Weighted cluster bounds for the spinless t–V model on the square lattice at n = 1/3

Spinless fermions move on an infinite two-dimensional lattice. The bond vectors, in the lattice basis, are (1,0), (0,1). Each site has four bonds.

  H = Σ_bonds [−t T_ij + V n_i n_j],

with T_ij = c†_i c_j + h.c. and n_i = c†_i c_i. Here t = 1 and V = 1. There are n = 1/3 fermions per site, and e is the ground-state energy per site. How well do clusters of 2 to 14 sites bound e from below?

Bounds are rounded outwards (lower ones down, upper ones up). Unless stated otherwise, gaps and percentages come from the printed numbers.

Single bonds. First write H as a sum of two-site operators h.
  2 per cell: h = −T_12 + n_1 n_2. With N = 0 to 2 fermions the lowest levels are 0, −1 and 1.
A bond holds N = 2/3 on average, and the cheapest mixture has N = 0 and 1, with weights 1/3 and 2/3, so e ≥ 2 × [1/3 × (0) + 2/3 × (−1)] ≥ −1.3334.

Upper bounds come from trial states. Uncorrelated sites, filled at random, have energy 2/9. A Hartree–Fock state with about equal densities on all sites gives e ≤ −0.5981. Separate strips holding 9/10 of the bonds, in matrix-product states of bond dimension 50, give e ≤ −0.5616. A gap is the distance from a lower bound to −0.5981, relative to the energy 2/9 + 0.5981 ≈ 0.8203 gained over the uncorrelated sites.

Anderson's clusters. Averaging a ground state over the lattice's symmetries keeps its energy and gives equivalent terms equal means. So if a cluster operator h has the same total coefficient, for each type of term, as one cell of H − μ Σ n_i, then e − (1/3)μ = ⟨h⟩, which is at least the lowest level λ of h over all sectors of particle number. Each bound has its own best μ, and a cluster's means refer to a mixture of the lowest states of h with the right density. The table gives the lower bound on e when each total is shared equally, and when the shares are optimized. Sites are named by position, so 10 is the site at (1,0).
row | sites | shape | bonds | largest sector | equal weights | optimized | gap | seconds
(a) | 00 01 10 | path | 2 | 3 | −1.4143 | −1.3334 | 90% | <0.1
(b) | 00 01 10 11 | 4-ring | 4 | 6 | −0.9270 | −0.9270 | 40% | <0.1
(c) | 00 01 02 11 | star | 3 | 6 | −1.0734 | −1.0339 | 53% | <0.1
(d) | 00 01 02 10 11 | 4-ring, one dangling site | 5 | 10 | −0.9617 | −0.8898 | 36% | <0.1
(e) | 01 10 11 12 21 | star | 4 | 10 | −0.8889 | −0.8659 | 33% | <0.1
(f) | 00 01 02 10 11 12 | two 4-rings | 7 | 20 | −0.9160 | −0.8170 | 27% | 0.1
(g) | 01 02 10 11 12 21 | 4-ring, two dangling sites | 6 | 20 | −0.9699 | −0.8382 | 29% | 0.1
(h) | 00 01 02 10 11 12 21 | two 4-rings, one dangling site | 8 | 35 | −0.8575 | −0.7827 | 23% | 0.2
(i) | 00 01 02 10 11 12 20 21 | three 4-rings | 10 | 70 | −0.8546 | −0.7813 | 22% | 0.2
(j) | 01 02 10 11 12 13 21 22 | two 4-rings, two dangling sites | 9 | 70 | −0.8368 | −0.7694 | 21% | 0.2
(k) | 00 01 02 10 11 12 20 21 22 | four 4-rings | 12 | 126 | −0.8575 | −0.7810 | 22% | 0.2
(l) | 01 02 03 10 11 12 13 21 22 | three 4-rings, one dangling site | 11 | 126 | −0.8590 | −0.7610 | 20% | 0.7
(m) | 01 02 03 10 11 12 13 21 22 23 | four 4-rings, one dangling site | 13 | 252 | −0.8308 | −0.7538 | 19% | 1
(n) | 01 02 10 11 12 13 20 21 22 31 | three 4-rings, two dangling sites | 12 | 252 | −0.8433 | −0.7538 | 19% | 0.8
(o) | 00 01 02 03 10 11 12 13 20 21 22 23 | six 4-rings | 17 | 924 | −0.7798 | −0.7245 | 15% | 0.9
(p) | 01 02 03 10 11 12 13 14 21 22 23 32 | four 4-rings, three dangling sites | 15 | 924 | −0.8475 | −0.7360 | 17% | 2
(q) | 01 02 03 10 11 12 13 20 21 22 23 30 31 32 | seven 4-rings | 20 | 3432 | −0.7852 | −0.7138 | 14% | 3
(r) | 01 02 03 10 11 12 13 14 20 21 22 23 31 32 | six 4-rings, one dangling site | 19 | 3432 | −0.7971 | −0.7115 | 14% | 17
With equal weights (d), (f), (g), (k), (l), (n), (p), (q) and (r) each lose to some smaller cluster. Optimized, (j) with 8 sites beats every equal-weight row. At equal size, optimized (e) beats (d), (j) beats (i), (l) beats (k) and (r) beats (q) despite having fewer bonds.

Number the sites as listed, from 1. Row (c) has bonds 12 23 24. Its optimized weights, at μ = 0.04, round to
  h = −2(T_12 + T_23 + T_24)/3 + 2(n_1 n_2 + n_2 n_3 + n_2 n_4)/3 − 0.52(n_1 + n_3 + n_4)/3 + 0.48 n_2.
With 0, 1, 2, … fermions the lowest levels are about 0.00, −1.047, −1.017, −1.050, 1.96. The proved minimum gives e ≥ −1.0499 + 0.04 × 1/3 ≥ −1.0366. A separate certificate, not shown, has less rounded coefficients, and its own minimum over all particle numbers gives −1.0339.

Row (e) has bonds 13 23 34 35. Its optimized weights, at μ = 0.155, round to
  h = −2(T_13 + T_23 + T_34 + T_35)/4 + 2(n_1 n_3 + n_2 n_3 + n_3 n_4 + n_3 n_5)/4 − 0.499(n_1 + n_2 + n_4 + n_5)/4 + 0.344 n_3.
The levels are about 0.00, −0.917, −0.876, −0.881, −0.918, 1.84. The proved minimum gives e ≥ −0.9179 + 0.155 × 1/3 ≥ −0.8663. A separate certificate with less rounded coefficients gives −0.8659.

Row (f) has bonds 12 14 23 25 36 45 56. Its optimized weights, at μ = −0.26, round to
  h = −1.23(T_12 + T_23 + T_45 + T_56)/4 − 0.4(T_14 + T_36)/2 − 0.37 T_25 + 1.56(n_1 n_2 + n_2 n_3 + n_4 n_5 + n_5 n_6)/4 − 0.2(n_1 n_4 + n_3 n_6)/2 + 0.64 n_2 n_5 + 0.38(n_1 + n_3 + n_4 + n_6)/4 − 0.12(n_2 + n_5)/2.
The levels are about 0.00, −0.732, −0.731, −0.730, −0.38, 0.38, 2.26. The proved minimum gives e ≥ −0.7318 − 0.26 × 1/3 ≥ −0.8185. A separate certificate with less rounded coefficients gives −0.8170.

Row (l) has bonds 12 15 23 26 37 45 56 58 67 69 89. In its certificate, at μ = −0.13, h is the sum over rows of the coefficient times the average of the operators.
operators | equal share | mean at equal shares (uncertified) | optimized coefficient, rounded
T_ij, total −2:
  T_12 | 1/11 | 0.43 | −0.13
  T_15 | 1/11 | 0.57 | −0.23
  T_23 | 1/11 | 0.54 | −0.05
  T_26 | 1/11 | 0.26 | −0.3
  T_37 | 1/11 | 0.61 | −0.06
  T_45 | 1/11 | 0.57 | −0.12
  T_56 | 1/11 | 0.21 | −0.44
  T_58 | 1/11 | 0.35 | −0.22
  T_67 | 1/11 | 0.39 | −0.16
  T_69 | 1/11 | 0.48 | −0.22
  T_89 | 1/11 | 0.72 | −0.07
n_i n_j, total 2:
  n_1 n_2 | 1/11 | 0.04 | 0.07
  n_1 n_5 | 1/11 | 0.04 | 0.26
  n_2 n_3 | 1/11 | 0.02 | 0.06
  n_2 n_6 | 1/11 | 0.04 | 0.24
  n_3 n_7 | 1/11 | 0.01 | 0.01
  n_4 n_5 | 1/11 | 0.01 | 0.27
  n_5 n_6 | 1/11 | 0.07 | 0.31
  n_5 n_8 | 1/11 | 0.08 | 0.18
  n_6 n_7 | 1/11 | 0.03 | 0.3
  n_6 n_9 | 1/11 | 0.05 | 0.26
  n_8 n_9 | 1/11 | 0.02 | 0.04
n_i, total 0.13:
  n_1 | 1/9 | 0.35 | 0.02
  n_2 | 1/9 | 0.30 | 0
  n_3 | 1/9 | 0.36 | −0.01
  n_4 | 1/9 | 0.25 | −0.06
  n_5 | 1/9 | 0.39 | 0.08
  n_6 | 1/9 | 0.23 | 0.1
  n_7 | 1/9 | 0.32 | −0.04
  n_8 | 1/9 | 0.32 | 0.01
  n_9 | 1/9 | 0.50 | 0.03
The levels are about 0.00, −0.62, −0.718, −0.719, −0.714, −0.66, −0.53, −0.28, 0.42, 2.13. The proved minimum gives e ≥ −0.7190 − 0.13 × 1/3 ≥ −0.7624. A separate certificate with less rounded coefficients gives −0.7610. Equal weights let ⟨T_89⟩ exceed ⟨T_56⟩ by 0.51, and the optimum brings both to about 0.43.

Reweighting (l) gains 0.0980, or 38% of its gap at equal weights. By the unrounded bounds of separate runs, reweighting only T_ij gives 75% of that gain, only n_i n_j gives 19% and only n_i gives 17%. Reweighting all but T_ij gives 58%, all but n_i n_j gives 93% and all but n_i gives 96%.

The gap 0.1629 of (l) splits among the terms of H by the difference of their uncertified means:
term | coefficient per site | mean in the bound | in the best trial state | part of the gap
T_ij | −2 | 0.4305 | 0.3750 | 0.111
n_i n_j | 2 | 0.0500 | 0.0760 | 0.052

Result: −0.7115 ≤ e ≤ −0.5981, a gap of 14%. The lower bound comes from row (r), by a separate certificate that is not shown.